Sharing the kinetic energy among the terms of the potential 10r^(3/2) + r⁶

In the continuum in three dimensions, H = −∇² + V(r) (ħ = 1, mass ½), with V(r) = 10r^(3/2) + r⁶. Bound the lowest level E for ℓ = 1, ℓ = 3 and ℓ = 5 by splitting H into two one-term problems. Errors, in brackets, are relative to the kinetic energy.

Bounds are rounded outwards (lower ones down, upper ones up), and the scaled levels ε are rounded down. Errors come from the printed numbers.

Give each term a share x of T = −∇². The lowest level of a sum is at least the sum of the lowest levels, which by scaling are 10^(4/7) x^(3/7) ε for 10r^(3/2) and x^(3/4) ε for r⁶. Each ε is the level for coefficients of unit size. It depends on λ, where the centrifugal term is (λ² − ¼)/r². Validated node counts bound ε from below. The best shares make ⟨T⟩ equal in the pieces' own ground states. Next, λ²/r² can have its own shares y, so that a piece's kinetic part is proportional to x(−d²/dr² − 1/(4r²)) + yλ²/r², and its own λ is λ√(y/x). The best y make the pieces agree on ⟨1/r²⟩ too. Moments are uncertified, as is a piece's slack, which is its energy in the true state minus its lowest level. Errors are measured from the middle of the true level's interval.

For ℓ = 1, λ = 1.5, and the true level has 17.12709 < E < 17.12710, ⟨T⟩ ≈ 8.53 and ⟨1/r²⟩ ≈ 2.22. With ε = 4.25082 and 8.46549, equal shares give 11.773 + 5.034, or E ≥ 16.80 (3.8%), and ⟨T⟩ ≈ 10.1 and 7.55. Shares 0.682 and 0.318 give 13.4483 + 3.5849, or E ≥ 17.033 (1.1%), with ⟨T⟩ ≈ 8.45 and 8.45, and ⟨1/r²⟩ ≈ 2.31 and 2.01. With both kinds of share:
term | x | y | own λ | ε | level | ⟨1/r²⟩ | share of slack
10r^(3/2) | 0.59 | 0.734 | 1.6731 | 4.50775 | 13.4024 | 2.23 | 47%
r⁶ | 0.41 | 0.266 | 1.2082 | 7.1768 | 3.6772 | 2.23 | 53%
This sums to E ≥ 17.079 (0.56%), so y removes 49% of the error. The radial function r exp(−½(r/b)²) has ⟨H⟩ ≈ 2.5/b² + 19.1769b^(3/2) + 39.375b⁶. At b = 0.539 that is 8.6052 + 7.5886 + 0.9655, so E ≤ 17.160 (0.39%). The radial function r exp(−½(r/b)^2.2) has ⟨H⟩ ≈ 3.023014/b² + 16.712726b^(3/2) + 20.9058b⁶. At b = 0.595 that is 8.53898 + 7.67048 + 0.92762, so E ≤ 17.1371 (0.12%).

For ℓ = 3, λ = 3.5, and the true level has 31.0367 < E < 31.0368, ⟨T⟩ ≈ 16.9 and ⟨1/r²⟩ ≈ 1.04. With ε = 7.10007 and 18.9027, equal shares give 19.664 + 11.240, or E ≥ 30.90 (0.81%), and ⟨T⟩ ≈ 16.9 and 16.9. Shares 0.5 and 0.5 give 19.664 + 11.240, or E ≥ 30.90 (0.81%), with ⟨T⟩ ≈ 16.9 and 16.9, and ⟨1/r²⟩ ≈ 1.08 and 0.994. With both kinds of share:
term | x | y | own λ | ε | level | ⟨1/r²⟩
10r^(3/2) | 0.37 | 0.542 | 4.2361 | 8.09798 | 19.7128 | 1.04
r⁶ | 0.63 | 0.458 | 2.9842 | 15.9633 | 11.2883 | 1.04
This sums to E ≥ 31.001 (0.21%), so y removes 74% of the error. The radial function r³ exp(−½(r/b)^2.4) has ⟨H⟩ ≈ 6.8974/b² + 22.1505b^(3/2) + 41.7955b⁶. At b = 0.638 that is 16.9451 + 11.2879 + 2.8187, so E ≤ 31.052 (0.090%).

For ℓ = 5, λ = 5.5, and the true level has 46.3553 < E < 46.3554, ⟨T⟩ ≈ 26.9 and ⟨1/r²⟩ ≈ 0.730. With ε = 9.76623 and 31.7192, equal shares give 27.048 + 18.860, or E ≥ 45.90 (1.7%), and ⟨T⟩ ≈ 23.2 and 28.3. Shares 0.386 and 0.614 give 24.209 + 22.001, or E ≥ 46.21 (0.54%), with ⟨T⟩ ≈ 26.9 and 26.9, and ⟨1/r²⟩ ≈ 0.759 and 0.712. With both kinds of share:
term | x | y | own λ | ε | level | ⟨1/r²⟩
10r^(3/2) | 0.25 | 0.416 | 7.0948 | 11.8062 | 24.2948 | 0.731
r⁶ | 0.75 | 0.584 | 4.8533 | 27.3416 | 22.0353 | 0.731
This sums to E ≥ 46.330 (0.094%), so y removes 83% of the error. The radial function r⁵ exp(−½(r/b)^2.5) has ⟨H⟩ ≈ 11.5508/b² + 26.282b^(3/2) + 69.8332b⁶. At b = 0.655 that is 26.9234 + 13.9322 + 5.5145, so E ≤ 46.371 (0.058%).